The one-dimensional exponential model of [Be–He]³⁺

Three electrons on a continuous line repel by w(r) = exp(−r/3), in atomic units. Fixed nuclei of charges 4 and 2 at x = −2 and 2 attract each with v(x) = −4 exp(−|x + 2|/3) − 2 exp(−|x − 2|/3). E is the lowest quartet, and E′ the second quartet. Nuclear repulsion is not included.

Bounds, including those on v and orbital energies, are rounded outwards (lower ones down, upper ones up). Gaps come from the printed numbers.

Cutting the line at ±11 with Neumann conditions can only lower E, and v ≥ −0.226 outside. With one, two or three electrons out there, their repulsion dropped and the rest bounded as below, the energy is at least −6.055 − 0.226 = −6.281, −3.665 − 2 × 0.226 = −4.117 or −3 × 0.226 = −0.678. So a lower bound for |x| < 11 holds on the whole line, up to −6.281.

At the nuclei, v(−2) = −4 − 2 exp(−4/3) = −4.527 and v(2) = −4 exp(−4/3) − 2 = −3.054. Inside the cuts, orbitals 1 to 5 have energies of at least −3.665, −2.842, −2.472, −2.012, −1.567. Dropping w gives E ≥ −3.665 − 2.842 − 2.472 = −8.979.

A preliminary trial state gives E ≤ −7.7. Bazley's inequality w ≥ P[P(w + c)⁻¹P]⁻¹P − c holds for any projection P and shift c > 0. If P keeps the orbital products with energy under the cutoff −7.7 + 3c, all others stay at or above −7.7, and a finite matrix gives the bound. Projected singly, the pairs in the orbitals (1,2,3), even or odd under exchange, would trade means for harmonic means:
pair | number | ⟨w⟩ | 1/⟨1/(w + 0.2)⟩ − 0.2
(1,2) odd | 1 | 0.547 − 0.054 ≈ 0.493 | 0.456
(1,3) odd | 1 | 0.480 − 0.034 ≈ 0.446 | 0.394
(2,3) odd | 1 | 0.522 − 0.126 ≈ 0.396 | 0.343
First order is about −8.979 + 0.493 + 0.446 + 0.396 ≈ −7.644. The cutoff −7.1 keeps eleven quartets and gives −7.717. The best trial state's main configurations in the first eight orbitals have these uncertified weights.
orbitals | energy | in that matrix's lowest state | in the best trial state
(1,2,3) | −3.665 − 2.842 − 2.472 = −8.979 | 0.9248 | 0.9229
(1,3,4) | −3.665 − 2.472 − 2.012 = −8.149 | 0.0405 | 0.0406
(1,2,5) | −3.665 − 2.842 − 1.567 = −8.074 | 0.0244 | 0.0250
(1,2,4) | −3.665 − 2.842 − 2.012 = −8.519 | 0.0081 | 0.0083
(2,3,4) | −2.842 − 2.472 − 2.012 = −7.326 | 0.0018 | 0.0023
all others | – | 0.0004 | 0.0009

Rayleigh–Ritz with walls at ±11 gives upper bounds, and gaps are relative to w's effect, 1.27.
c | cutoff | Neumann states | lower | upper | gap | time
0.2 | −7.1 | 11 | −7.7164 | −7.7076 | 0.69% | 40 ms
0.5 | −6.2 | 29 | −7.7106 | −7.7080 | 0.20% | 40 ms
1 | −4.7 | 99 | −7.70938 | −7.70886 | 0.041% | 40 ms
2 | −1.7 | 494 | −7.709069 | −7.708981 | 0.0069% | 0.15 s
3 | 1.3 | 1243 | −7.709026 | −7.708996 | 0.0024% | 0.93 s
So −7.709026 ≤ E ≤ −7.708996. The trial state has ⟨Σw⟩ ≈ 1.20 and largest natural occupations 1.000, 0.999, 0.999, 0.001, with 1.90 and 1.10 electrons nearest to x = −2 and 2.

The same method encloses the other state.
state | bound without w (inside the cuts) | main orbitals and weight | lower | upper | minus E
second quartet | −8.519 | (1,2,4), 82% | −7.245628 | −7.245605 | [0.463368, 0.463421]

Moving the two nuclei gives:
distance | nuclear repulsion | that plus E | E′ − E
3 | 8w(3) = 2.9430 | [−5.25865, −5.25853] | [0.49175, 0.49196]
3.5 | 8w(3.5) = 2.4912 | [−5.45969, −5.45959] | [0.47864, 0.47883]
4 | 8w(4) = 2.1087771 | [−5.600249, −5.600218] | [0.463368, 0.463421]
4.5 | 8w(4.5) = 1.7850 | [−5.69808, −5.69799] | [0.44952, 0.44974]
5.5 | 8w(5.5) = 1.2790 | [−5.81733, −5.81715] | [0.43749, 0.43778]
The total falls at each step outwards.